Whole electrons as constraints: BS as its bond stretches, (9e, 8o)

The bond length is set to r = 1.61, 3.2, 4 and 5.2 Å. At each point H is the Coulomb Hamiltonian of 9 electrons in the 8 active orbitals of a ²B₁ CASSCF/cc-pVDZ solution, with 6 inner orbitals (4 a₁, 1 b₁, 1 b₂) kept full. The orbitals are instead those of ²A₁ at 1.61 Å. This finite model is defined by its integrals in double precision, and its lower bounds say nothing about the continuum.

The active orbitals are rotated to diagonalize their Löwdin population on one side of the bond, A (B), assigned to A if that exceeds ½, and made natural within each side. At 5.2 Å, A has orbitals 1, 2, 3 and 4 of these (C2v labels):
1 (a₁): B 2sσ
2 (a₁): B 2pσ
3 (b₂): B 2pπ
4 (b₁): B 2pπ
5 (a₁): S 3sσ
6 (b₂): S 3pπ
7 (a₁): S 3pσ
8 (b₁): S 3pπ

E(r) is H's lowest doublet eigenvalue, in millihartree (mEh) from −422.249 hartree, and the stretching energy is E(5.2 Å) − E(1.61 Å). Do the density-matrix lower bounds share out fractions of an electron, and what does it buy to forbid that?

Energy bounds are rounded outwards (lower ones down, upper ones up). The gaps and percentages that follow come from the printed numbers.

⟨H⟩ is linear in the one- and two-electron density matrices (the moments), so its minimum under conditions that every state obeys is a lower bound, here certified in interval arithmetic. The minimizing moments are called the optimum. With annihilators a, occupations n = a†a and their total N, ⟨B†B⟩ ≥ 0 for any linear combination B of monomials aa (D), a†a† (Q) or a†a (G). For aaa (T1) or a†aa (T2), the three-electron terms cancel in ⟨B†B + BB†⟩ ≥ 0. With S_z = S = 1/2, the sum rules are ⟨X(N↑ − 5)⟩ = ⟨X(N↓ − 4)⟩ = ⟨XS₊⟩ = 0 for X = 1 or a†a.

A count K, meaning a sum of occupations with integer coefficients, has integer eigenvalues, so ⟨(K − j)(K − j − 1)⟩ ≥ 0 for every whole j. This cut is linear in the moments. It says that if ⟨K⟩ has the fractional part f, then K's variance is at least f(1 − f), where G only asks for 0.

Full CI gives a numerically exact trial state Ψ, and a stretching energy of 195.905 mEh. Each lower bound below is followed by its gap to the trial energy, as a share of that. N_A counts the active electrons on A, and is listed by its mean and variance (rounded and uncertified). A ! marks a variance that no state could have.
r | E ≤ | N_A in Ψ | E ≥ by DQG | its N_A | E ≥ by DQG+T1+T2 | its N_A
1.61 Å | −0.405 | 3.466, 0.805 | −11.90 (5.9%) | 3.484, 0.767 | −0.953 (0.28%) | 3.468, 0.799
3.2 Å | 176.94 | 2.908, 0.156 | 156.4 (10%) | 2.879, 0.144 | 174.18 (1.4%) | 2.879, 0.137
4 Å | 193.069 | 2.987, 0.022 | 179.07 (7.1%) | 2.885, 0.024 ! | 189.47 (1.8%) | 2.906, 0.019 !
5.2 Å | 195.500 | 3.000, 0.001 | 182.51 (6.6%) | 2.893, 0.002 ! | 191.71 (1.9%) | 2.914, 0.002 !
So at 5.2 Å, DQG and DQG+T1+T2 share the charge between the sides as no state or mixture of states could.

At 5.2 Å, Ψ has the leading weights |21002211⟩ 0.945, |01022211⟩ 0.027, |01202211⟩ 0.027, |20002221⟩ 0.00058 (digits are occupations), and the mean occupations 1.89, 1.00, 0.05, 0.05, 2.00, 2.00, 1.00, 1.00. The DQG optimum has 1.81, 0.81, 0.13, 0.14, 2.00, 1.98, 1.09, 1.05. A search over coefficients 0 and ±1 now adds, at first one at a time, cuts that are violated by over 0.001 (n with no arrow counts both spins). Each line describes the optimum under the cuts above it, only the first few are shown, and a sum marked ≈ was taken before rounding. From DQG, each line's cut is the best of up to six tried, except an opening one for N_A.

From DQG, where E ≥ 182.51:
K = N_A = n₁ + n₂ + n₃ + n₄ has the mean 1.810 + 0.811 + 0.131 + 0.142 ≈ 2.893 and, from its terms' variances and covariances, the variance 0.339 + 0.162 + 0.194 + 0.200 + 2(−0.039 − 0.159 − 0.157 − 0.050 − 0.058 + 0.017) ≈ 0.002, below 0.893×0.107 = 0.096 (in Ψ, 3.000 and 0.001). Imposing ⟨(K − 2)(K − 3)⟩ ≥ 0 gives E ≥ 186.23, with 29% of the gap closed.
K = n₁↓ + n₂↑ + n₇ − n₁↑ has the mean 1.396 and the variance 0.177, below 0.396×0.604 = 0.239 (in Ψ, 1.334 and 0.222). Imposing ⟨(K − 1)(K − 2)⟩ ≥ 0 gives E ≥ 186.26, with 29% of the gap closed so far.
K = n₁↑ + n₂↓ + n₃↓ + n₄↓ + n₆↓ + n₇↓ − n₁↓ − n₂↑ − n₃↑ − n₄↑ − n₈↑ has the mean 0.589 and the variance 0.149, below 0.589×0.411 = 0.242 (in Ψ, 0.667 and 0.222). Imposing ⟨K(K − 1)⟩ ≥ 0 gives E ≥ 186.30, with 29% of the gap closed so far.
K = n₁↓ + n₂↑ + n₃↑ + n₄↑ + n₆↑ + n₇↑ + n₈↑ − n₁↑ − n₂↓ − n₃↓ − n₄↓ has the mean 2.407 and the variance 0.157, below 0.407×0.593 = 0.241 (in Ψ, 2.334 and 0.222). Imposing ⟨(K − 2)(K − 3)⟩ ≥ 0 gives E ≥ 186.53, with 31% of the gap closed so far.

From DQG+T1+T2, where E ≥ 191.71:
K = N_A = n₁ + n₂ + n₃ + n₄ has the mean 2.914 and the variance 0.002, below 0.914×0.086 = 0.079 (in Ψ, 3.000 and 0.001). Imposing ⟨(K − 2)(K − 3)⟩ ≥ 0 gives E ≥ 194.888, with 84% of the gap closed.

At 3.2 Å, the orbitals are 1 [B 2sσ, a₁], 2 [B 2pσ, a₁], 3 [B 2pπ, b₂], 4 [B 2pπ, b₁], 5 [S 3sσ, a₁], 6 [S 3pπ, b₂], 7 [S 3pσ, a₁] and 8 [S 3pπ, b₁], with the first 4 on A. Ψ has the leading weights |21002211⟩ 0.680, |20002221⟩ 0.116, |20102121⟩ 0.107, |01022211⟩ 0.020, and the mean occupations 1.88, 0.79, 0.17, 0.06, 2.00, 1.87, 1.23, 1.00. The DQG optimum has 1.79, 0.59, 0.35, 0.15, 2.00, 1.58, 1.39, 1.16.

From DQG, where E ≥ 156.4:
K = n₁↓ + n₃↓ + n₄↓ − n₆↑ − n₈↑ has the mean 0.891 + 0.163 + 0.070 − 0.904 − 0.909 ≈ −0.689 and, from its terms' variances and covariances, the variance 0.097 + 0.137 + 0.065 + 0.087 + 0.083 + 2(−0.034 − 0.041 − 0.019 − 0.016 + 0.004 − 0.013 − 0.014 − 0.006 − 0.005 − 0.007) ≈ 0.165, below 0.311×0.689 = 0.214 (in Ψ, −0.832 and 0.148). Imposing ⟨K(K + 1)⟩ ≥ 0 gives E ≥ 157.01, with 3.0% of the gap closed.
K = n₁↑ + n₂↓ + n₃↓ + n₄↓ + n₅↓ + n₆↓ + n₇↓ + n₈↓ − n₁↓ − n₂↑ − n₃↑ − n₄↑ has the mean 2.604 and the variance 0.195, below 0.604×0.396 = 0.239 (in Ψ, 2.663 and 0.247). Imposing ⟨(K − 2)(K − 3)⟩ ≥ 0 gives E ≥ 157.22, with 4.0% of the gap closed so far.
K = n₁↑ + n₃ + n₄↑ has the mean 1.303 and the variance 0.175, below 0.303×0.697 = 0.211 (in Ψ, 1.149 and 0.133). Imposing ⟨(K − 1)(K − 2)⟩ ≥ 0 gives E ≥ 157.34, with 4.6% of the gap closed so far.
K = n₁↓ + n₂↓ + n₅↓ + n₇↓ has the mean 2.826 and the variance 0.123, below 0.826×0.174 = 0.144 (in Ψ, 2.904 and 0.091). Imposing ⟨(K − 2)(K − 3)⟩ ≥ 0 gains next to nothing.

From DQG+T1+T2, where E ≥ 174.18:
K = n₆ + n₇↓ + n₈ has the mean 3.3518 and the variance 0.2206, below 0.3518×0.6482 = 0.2280 (in Ψ, 3.3417 and 0.2440). Imposing ⟨(K − 3)(K − 4)⟩ ≥ 0 gives E ≥ 174.22, with 1.4% of the gap closed.

The lower bounds after up to 100 such cuts each (at most 12 a round), with the share of each gap that the cut for N_A alone closes, and that all of them close (– if the search found none violated by over 0.001 at the start, or there was no gap):
r | DQG and cuts | N_A alone | all cuts | DQG+T1+T2 and cuts | N_A alone | all cuts
1.61 Å | −11.90 (5.9%) | – | 0% | −0.953 (0.28%) | – | –
3.2 Å | 157.70 (9.8%) | – | 6.3% | 174.22 (1.4%) | – | 1.4%
4 Å | 182.18 (5.6%) | 15% (E ≥ 181.21) | 22% | 191.852 (0.62%) | 58% (E ≥ 191.575) | 66%
5.2 Å | 186.91 (4.4%) | 29% (E ≥ 186.23) | 34% | 194.888 (0.31%) | 84% (E ≥ 194.888) | 84%

At 5.2 Å, DQG with cuts (50 s, the whole search included) is still looser than DQG+T1+T2 without (13 s). In this orbital space the stretching energy is at least 182.51 − (−0.405) = 182.915 mEh by DQG, and at least 194.888 − (−0.405) = 195.293 by DQG+T1+T2 and cuts.